Is the ground state in a magnetic field rotationally symmetric?

(a) A particle in the plane has H = −∇² − BL + B²r²/4 + v, with L its angular momentum, B = 6 and v = r⁶/4 − 2r². Let E(m) be its lowest energy with L = m. Without a field the ground state has m = 0. Prove or refute that it still has.
(b) As in (a), with v = r⁶ − 2r².
(c) As in (a), with v = 4r⁶ − 2r².

Bounds are rounded outwards (lower ones down, upper ones up). Differences and percentages come from the rounded numbers as printed.

(a) For ψ = rᵐe^(imθ)f(r) with m ≥ 0, f is a radial function in 2m + 2 dimensions with V = v + B²r²/4 − mB, and E(−m) = E(m) + 2mB.

For m = 3, V = r⁶/4 + 7r² − 18. The state f = e^(−ar²/2) has ⟨rⁿ⁺²⟩/⟨rⁿ⟩ = (n + 8)/(2a), and kinetic energy 4a. So ⟨H⟩ = 4a + 30/a³ + 28/a − 18, which has a minimum near a = 3.07, and a = 3 gives E(3) ≤ 12 + 10/9 + 28/3 − 18 = 40/9 < 4.45.

For m = 0, V = r⁶/4 + 7r². For real W(r), integrating ‖ψ′ + Wψ‖² by parts gives H = A†A + U, with A = d/dr + W and U = V + div W − W², where div W = W′ + W/r (it is enough to treat ψ that vanish near r = 0). As A†A ≥ 0, E(0) ≥ inf U, and a number lies under U if the difference can be written with no negative term. With W = ar, U = r⁶/4 + (7 − a²)r² + 2a, and inf U is largest near a = 2.67. For W = 8r/3,
  div W = 16/3 and W² = 64r²/9
  U = r⁶/4 − r²/9 + 16/3
  U − 1988/375 = r⁶/4 − r²/9 + 4/125 = (r² − 2/5)²(r²/4 + 1/5) + 2r²/225 ≥ 0
so E(0) ≥ 1988/375 > 5.30.

So the claim is false. Uncertified, the levels for m = 0 to 5 are 5.366, 4.864, 4.535, 4.405, 4.488 and 4.794. The proved E(0) − E(3) ≥ 5.3 − 4.45 = 0.85 is 88% of the numerical difference.

(b) For m = 1, V = r⁶ + 7r² − 6. Take f = (1 + 2r²/3)φ with φ = e^(−2r²), so that f′/φ = −8r³/3 − 8r/3. Averaging over the normalized φ², ⟨rⁿ⁺²⟩/⟨rⁿ⟩ = (n + 4)/8, so ⟨r²⟩ = 1/2, ⟨r⁴⟩ = 3/8, ⟨r⁶⟩ = 3/8, ⟨r⁸⟩ = 15/32 and ⟨r¹⁰⟩ = 45/64. Then
  norm = ⟨4r⁴/9 + 4r²/3 + 1⟩ = 1/6 + 2/3 + 1 = 11/6
  kinetic = ⟨64r⁶/9 + 128r⁴/9 + 64r²/9⟩ = 8/3 + 16/3 + 32/9 = 104/9
  potential = ⟨4r¹⁰/9 + 4r⁸/3 + 37r⁶/9 + 20r⁴/3 − r² − 6⟩ = 5/16 + 5/8 + 37/24 + 5/2 − 1/2 − 6 = −73/48
and E(1) ≤ (104/9 − 73/48)/(11/6) = 1445/264 < 5.474.

For m = 0, V = r⁶ + 7r². With W = kr³ + br² + ar, U = (1 − k²)r⁶ − 2bkr⁵ − (2ak + b²)r⁴ − 2abr³ + (−a² + 4k + 7)r² + 3br + 2a, and inf U is largest near a = 2.83, b = −0.267 and k = 0.486. For W = r³/2 − 7r²/24 + 17r/6,
  div W = 2r² − 7r/8 + 17/3 and W² = r⁶/4 − 7r⁵/24 + 1681r⁴/576 − 119r³/72 + 289r²/36
  U = 3r⁶/4 + 7r⁵/24 − 1681r⁴/576 + 119r³/72 + 35r²/36 − 7r/8 + 17/3
  U − 11/2 = (r − 1/3)²[(r − 1)²(3r²/4 + 55r/24 + 23/64) + (r − 179/216)² + 917/46656] + (1/8)(r − 67/108)² + 13/93312 ≥ 0
so E(0) ≥ 11/2 = 5.5.

So the claim is false. Uncertified, the levels for m = 0 to 3 are 5.5415, 5.4632, 5.8154 and 6.6101. The proved E(0) − E(1) ≥ 5.5 − 5.474 = 0.026 is 33% of the numerical difference.

(c) For m = 0, V = 4r⁶ + 7r². The state ψ = e^(−ar²/2) has ⟨rⁿ⁺²⟩/⟨rⁿ⟩ = (n + 2)/(2a), and kinetic energy a. So ⟨H⟩ = a + 24/a³ + 7/a, which has a minimum near a = 3.56, and a = 7/2 gives E(0) ≤ 7/2 + 192/343 + 2 = 4157/686 < 6.06.

For m = 1, V = 4r⁶ + 7r² − 6. For real W(r), integrating ‖f′ + Wf‖² by parts gives H = A†A + U, with A = d/dr + W and U = V + div W − W², where div W = W′ + 3W/r (it is enough to treat f that vanish near r = 0). As A†A ≥ 0, E(1) ≥ inf U, and a number lies under U if the difference can be written with no negative term. With W = br³ + ar, U = (4 − b²)r⁶ − 2abr⁴ + (−a² + 6b + 7)r² + 4a − 6, and inf U is largest near a = 3.15 and b = 0.830. For W = 4r³/5 + 16r/5,
  div W = 24r²/5 + 64/5 and W² = 16r⁶/25 + 128r⁴/25 + 256r²/25
  U = 84r⁶/25 − 128r⁴/25 + 39r²/25 + 34/5
  U − 583/90 = 84r⁶/25 − 128r⁴/25 + 39r²/25 + 29/90 = (r² − 5/6)²(84r²/25 + 58/125) + 2r⁴/125 ≥ 0
so E(1) ≥ 583/90 > 6.47.

With the same W, each further unit of m adds 2W/r − B = 8r²/5 + 2/5 to U. So the bound holds for every m ≥ 1, and the claim is true here.

Uncertified, the levels for m = 0 to 2 are 6.001, 6.861 and 8.566. The proved E(1) − E(0) ≥ 6.47 − 6.06 = 0.41 is 48% of the numerical difference.